Eight s and d bosons between the U(5), O(6) and SU(3) limits: the lowest L = 8 level

In the interacting boson model of a nucleus, eight bosons occupy one s and five d states. With n_d the number of d bosons, d̃_m = (−1)^m d_(−m) and T_k = [d† × d̃] coupled to rank k,
H = 6 n_d − Q·Q, Q = d†s + s†d̃ − 0.4 (√7/2) T₂,
in units of the quadrupole strength. Bound E, the lowest energy with angular momentum L = 8.

After allowing for any numerical error, bounds are rounded outwards (lower ones down, upper ones up), and gaps come from the printed numbers. In the pair matrices, diagonal elements are rounded down, and the others away from zero.

Q = 0.6 Q′ + 0.4 Q″ mixes generators of O(6) and SU(3), so Q·Q = 0.6 Q′·Q′ + 0.4 Q″·Q″ − 0.42 T₂·T₂. In the labels σ of O(6) and τ of O(5), Q′·Q′ = σ(σ + 4) − τ(τ + 3), while Q″·Q″ = C/2 − 3L(L + 1)/8 with the SU(3) Casimir C = λ² + μ² + λμ + 3λ + 3μ, and T₂·T₂ = [4n_d(n_d + 5) − 4τ(τ + 3) + L(L + 1)]/14. So at L = 8, H = f − 0.6 σ(σ + 4) − 0.2 C, with f = 6.6 n_d + 0.12 n_d² + 0.48 τ(τ + 3) + 12.96, and E is at least the sum of the parts' minima. This L allows τ = 4, 5, 6, 7, 8 with n_d = τ, τ + 2, …, and f is least at n_d = 4, τ = 4. With σ ≤ 8 and C ≤ 16·19 (at λ = 16, μ = 0), E ≥ 54.72 − 57.6 − 60.8 ≥ −63.68. The first two parts both conserve τ, and together are tridiagonal in n_d, since σ(σ + 4) = 8·12 − P†P with P = d̃·d̃ − s². At τ = 4 the diagonal is (4.32, 29.52, 65.28) and the off-diagonal −0.6·(√312, √120), with no eigenvalue below 0.37. Next, τ = 5 has none below 12.16, τ = 6 none below 25.72 and τ = 7 none below 41.04, nor does the remaining τ. So E ≥ 0.37 − 60.8 ≥ −60.43.

H is also a sum over 28 pairs, once one-body terms are shared among 7 partners. On the pair states (s², d²) of spin 0, (sd, d²) of spin 2 and d² of spin 4, the pair Hamiltonian, rounded so that its lowest eigenvalues can only fall, is [−1.4286, −4.4722; −4.4722, 0.7885], [−2.04, 1.4967; 1.4967, 1.4685] and 1.1885, with lowest eigenvalues ≥ −4.9276, −2.5918 and 1.1885. So E ≥ 28·(−4.9276) ≥ −137.98. Fixing ⟨L·L⟩ = 72 gives −64.51. That optimum is no state, since its unrounded moments give ⟨|d†s − s†d̃|²⟩ ≈ −36 and ⟨T₃·T₃⟩ ≈ −1.2.

Squares of one-body operators can't be negative, so they can be subtracted from H first, as can any multiple of L·L − 72, which vanishes in this sector. The best choice, rounded, is O₁†·O₁ + 0.447 (L·L − 72), with O₁ = −0.33 d†s + 0.49 s†d̃ + 0.03 (√7/2) T₂. The pair matrices become [−0.4348, −3.749; −3.749, 6.4635], [−1.7351, 1.4877; 1.4877, 4.4653] and −2.0743, with lowest eigenvalues ≥ −2.08, −2.0736 and −2.0743. So E ≥ 28·(−2.08) ≥ −58.24. Unrounded, the bound is −58.14. Reoptimized, it falls to −63.76 without the squares of rank 2, while any other one kind can be left out to these digits.

The lowest L = 8 states of the three symmetry limits, and diagonalization (32 states), give upper bounds. The relaxations' moments are uncertified.
source | bound on E | ⟨n_d⟩ | ⟨n_d²⟩ | ⟨Q·Q⟩
U(5) vibrator | ≤ −34.07 | 4.00 | 16.00 | 58.08
O(6) γ-soft rotor | ≤ −42.88 | 4.67 | 22.75 | 70.89
SU(3) rotor | ≤ −43.41 | 5.78 | 34.60 | 78.08
diagonalization | ≤ −51.43 | 4.79 | 23.89 | 80.20
with squares (30 ms) | ≥ −58.14 | 4.25 | 26.11 | 83.65
pairs and L·L (20 ms) | ≥ −64.51 | 3.99 | 31.95 | 88.47
So −58.14 ≤ E ≤ −51.43, with the lower bound from the unrounded squares, which aren't printed. Relative to the quadrupole energy 80.20, the gaps are 15% for the separate Casimirs, 11% for the tridiagonal bound, 16% for pairs with ⟨L·L⟩ fixed and 8.4% with squares. Those last two fix only the mean of L·L, and mixing 9/34 of the true L = 16 level into the L = 0 one meets that at the energy (9/34)·33.28 + (25/34)·(−87.59) ≈ −55.60, which no positivity condition could exclude.

Two lower bounds and the upper bound, for even L up to 8:
L | tridiagonal | with squares | E ≤
0 | −101.94 | −89.98 | −87.59
2 | −96.63 | −87.49 | −83.98
4 | −87.90 | −81.37 | −76.48
6 | −75.81 | −71.55 | −65.53
8 | −60.43 | −58.14 | −51.43
E(2) − E(0) lies between 0.10 and 6.00, and the ratio [E(4) − E(0)]/[E(2) − E(0)] between 1.43 and 111.10.